Temple's bound with a proved gap for an 11-site piece of the triangular lattice in the Hubbard model

The sites, with one orbital each, lie on a triangular grid:

 1   2
   3       4   5
     6   7   8
   9      10  11

The 15 nearest-neighbour bonds are 1–2–3, 4–5, 6–7–8, 10–11, 1–3, 3–6, 4–7, 4–8, 5–8, 6–9, 7–10, 8–10 and 8–11. The Hamiltonian is H = −t Σ hᵢⱼ + U Σ nᵢ↑nᵢ↓, where hᵢⱼ = Σσ (c†ᵢσ cⱼσ + h.c.) hops along a bond. Here t = 1 and U = 6, so energies are in units of t.

With four electrons and total spin 0, this finite lattice model has 1,210 multiplets, with energies E₀ ≤ E₁ ≤ …. We bound E₀ from both sides, using only products of the Hamiltonian with vectors.

Bounds are rounded outwards: lower ones (including Temple's ρ) down, and upper ones (the mean energies) up. Differences and percentages come from the printed numbers.

Temple's inequality says that a state with mean energy m and variance σ² gives E₀ ≥ m − σ²/(ρ − m), provided that m < ρ ≤ E₁. It follows from ⟨(H − E₀)(H − ρ)⟩ ≥ 0. A Ritz value for E₁ is an upper bound, so it can't serve as ρ. But the repulsion is positive, so no level Eⱼ falls as U grows, and at U = 0 all are known. The one-electron levels are −3.2987, −2.2302, −1.1923, −1, −0.0776, 0.5920, 1 (twice), 1.4349, 1.5735 and 2.1982. Listing their occupations from the lowest up, the free singlets begin:

level | occupations | energy
E₀ | 22 | −11.0578
E₁ | 211 | −10.0199
E₂ | 2101 | −9.8276
E₃ | 202 | −8.9820
E₄ | 121 | −8.9514
E₅ | 21001 | −8.9052

The free E₁ gives ρ = −10.020, but at U = 6 the best trial state has m = −9.6146998, which is above it. So start from E₃ ≥ −8.982 and raise U in steps, with the start and the steps planned from the numerical low spectrum up to the final U. Eⱼ ≥ x means that at most j levels lie below x, so finding i of them in a window under x leaves at most j − i below the window, there and at all larger U. Residuals verify each value to 10⁻⁴ (<0.01 s in all, without the planning).

U | known | eigenvalues found below that | conclusion
3.5 | E₃ ≥ −8.982 | −8.9904, −9.0242 | E₁ ≥ −9.025

So ρ = −9.025 is valid at U = 6, whereas such a chain from E₂ is estimated to end near −9.85. The trial states are Lanczos vectors grown from the free ground singlet, which has Σ⟨nᵢ↑nᵢ↓⟩ = 2×0.05335 + 0.12480 + 2×0.02399 + 2×0.00749 + 0.02492 + 0.04284 + 0.09526 + 0.00081 = 0.45829, and so m ≈ −11.0578 + 6×0.45829. The tridiagonal matrix begins with −8.31, 1.88, 8.25, 0.85, 0.80 on its diagonal and 3.53, 4.24, 7.67, 4.99 beside it. Lehmann's bound is Temple's for the vector of the same Krylov space that makes it highest. Widths are shares of the 1.31 that m gains in all.

Lanczos steps | m ≥ E₀ | σ² | ρ − m | Temple | width | Lehmann | width
0 | −8.307 | 12.5 | −0.718 | no bound | – | no bound | –
1 | −9.412 | 1.60 | 0.387 | −13.6 | 320% | −13.3 | 297%
2 | −9.509 | 0.345 | 0.484 | −10.23 | 55% | −10.09 | 44%
3 | −9.559 | 0.179 | 0.534 | −9.90 | 26% | −9.76 | 15%
4 | −9.585 | 0.0877 | 0.560 | −9.75 | 13% | −9.667 | 6.3%
6 | −9.6077 | 0.0347 | 0.5827 | −9.668 | 4.6% | −9.630 | 1.7%
8 | −9.6134 | 0.00885 | 0.5884 | −9.629 | 1.2% | −9.6190 | 0.43%
10 | −9.61456 | 0.00101 | 0.58956 | −9.6163 | 0.13% | −9.61547 | 0.069%
12 | −9.61468 | 0.000096 | 0.58968 | −9.61485 | 0.013% | −9.61480 | 0.0092%
15 | −9.6146998 | 0.0000028 | 0.5896998 | −9.614705 | 0.00040% | −9.614703 | 0.00024%

Taking E₀ ≈ −9.6146998, after four steps the upper bound is off by 0.030 and Temple's by 0.14. The inequality allows the admixed states to sit at ρ, 0.590 above E₀, while their typical excitation energy σ²/(m − E₀) is 0.0877/0.030 ≈ 2.9. The numerical E₁ ≈ −8.719 in place of ρ would narrow Temple's last bracket by a factor of 1.52. Temple's last bound is −9.614705, and Lehmann's best gives −9.614703 ≤ E₀ ≤ −9.6146998. This singlet is nondegenerate, with the next at least 0.5896998 higher.